The low levels of He₄H₅¹²⁺ as a piece of the honeycomb lattice

Nuclei 1–9, of charges 2, 2, 1, 1, 2, 1, 2, 1, 1, are fixed in the xy plane at (0,1), (0,3), (1,0), (1,4), (3,0), (3,2), (3,4), (4,1) and (4,3), with x in units of 0.4 and y in units of 0.4√3. An electron in ℝ³, at distances r₁, …, r₉ from them, has H = −½Δ − 2/r₁ − 2/r₂ − 1/r₃ − 1/r₄ − 2/r₅ − 1/r₆ − 2/r₇ − 1/r₈ − 1/r₉ in atomic units. Which levels lie below −7.605, and in what order?

Bounds are rounded outwards (lower ones down, upper ones up). Gaps come from the printed bounds.

The point group C₂v makes the sites within {1,2}, {3,4}, {5,7} and {8,9} equivalent. Its 4 symmetry sectors are named here by a function that belongs to each, about the centroid, (s) being the invariant one. The second level of (s) is called 2(s). One s orbital on each of the 9 sites spans 5×(s) and 4×(y), and the 27 p orbitals span 9×(s), 9×(y), 5×(z) and 4×(yz).

The table gives the distances Rᵢⱼ and, from their unrounded values, the potential of the other charges Zⱼ and ⟨H⟩ (rounded up) in each nucleus's own 1s orbital.
site | to 1,2 | to 3,4 | to 5,7 | to 6 | to 8,9 | Σ Zⱼ/Rᵢⱼ | 1s energy
1 | 1.39 | 0.8, 2.12 | 1.39, 2.4 | 1.39 | 1.6, 2.12 | 7.26 | −9.07
3 | 0.8, 2.12 | 2.77 | 0.8, 2.88 | 1.6 | 1.39, 2.4 | 8.76 | −7.20
5 | 1.39, 2.4 | 0.8, 2.88 | 2.77 | 1.39 | 0.8, 2.12 | 7.04 | −8.74
6 | 1.39 (×2) | 1.6 (×2) | 1.39 (×2) | – | 0.8 (×2) | 9.52 | −8.12
8 | 1.6, 2.12 | 1.39, 2.4 | 0.8, 2.12 | 0.8 | 1.39 | 8.75 | −7.44

By Birman–Schwinger, the levels below −(3.9)²/2 are as many as the eigenvalues above 3.9 of Σ ZᵢPᵢₙ/n, where Zᵢ is site i's charge and Pᵢₙ projects on its shell n of Sturmians (hydrogen orbitals with exponent 3.9) in the inner product of −½Δ + 7.605. Past shell N, replacing 1/n by 0 can only lower that count, and by 1/(N+1) only raise it. The larger count is finite once 13/(N+1) < 3.9, from N = 3 on. Interval arithmetic gives these numbers of levels in each sector, and of states in all:
N | (s) | (y) | others | states | time
2 | ≥0 | ≥0 | ≥0 | ≥0 | 5 ms
3 | 0–7 | 0–5 | 0–2 | 0–14 | 20 ms
4 | 1–3 | 0–3 | 0 | 1–6 | 30 ms
6 | 2–3 | 1–2 | 0 | 3–5 | 90 ms
8 | 3 | 2 | 0 | 5 | 0.4 s
So exactly 5 states, not counting spin, lie below −7.605.

Moving the exponent from 3.9 until a count changes encloses each level E.
level | N=4 (0.1 s) | N=6 (0.2 s) | N=10 (2.8 s) | functions | last gap/(−E)
1(s) | [−11.0, −8.8] | [−10.35, −9.91] | [−10.240, −10.184] | 1005 | 0.5%
2(s) | [−10.1, −6.7] | [−8.99, −8.25] | [−8.77, −8.66] | 1005 | 1%
3(s) | [−8.93, −5.68] | [−8.29, −7.12] | [−8.08, −7.96] | 1005 | 2%
1(y) | [−10.7, −7.3] | [−9.79, −8.91] | [−9.605, −9.507] | 975 | 1%
2(y) | [−9.68, −5.17] | [−8.41, −7.02] | [−8.08, −7.90] | 975 | 2%
Of 6 pairs of levels in different sectors, these columns order 0, 3 and 5. N = 10 proves 1(s) < 1(y) < 2(s) < (3(s), 2(y), overlapping).

The counts are also what Lehmann's method needs. If (H−λ)(H+7.605) is negative on the span of m independent trial functions of a sector, the top m of its counted levels lie above λ. With Ritz's upper bounds, even-tempered s, p, d and f Gaussians of that symmetry give
1(s) in [−10.22099, −10.22084], 2(s) in [−8.73142, −8.73129] and 3(s) in [−8.04035, −8.04008] (503 functions, 54 s);
1(y) in [−9.57185, −9.57169] and 2(y) in [−8.01544, −8.01518] (460 functions, 50 s).
Taking the better of each pair of bounds, 1(s) < 1(y) < 2(s) < 3(s) < 2(y).

The first excitation, to 1(y), costs between 0.648 and 0.650.

With all lengths times 2, N = 10 gives 1(s) in [−5.97, −5.63], 1(y) in [−5.93, −5.50], 2(s) in [−5.81, −5.25], 3(s) in [−5.17, −4.96] and 2(y) in [−5.76, −5.14]. These enclosures don't show that any pair changes order.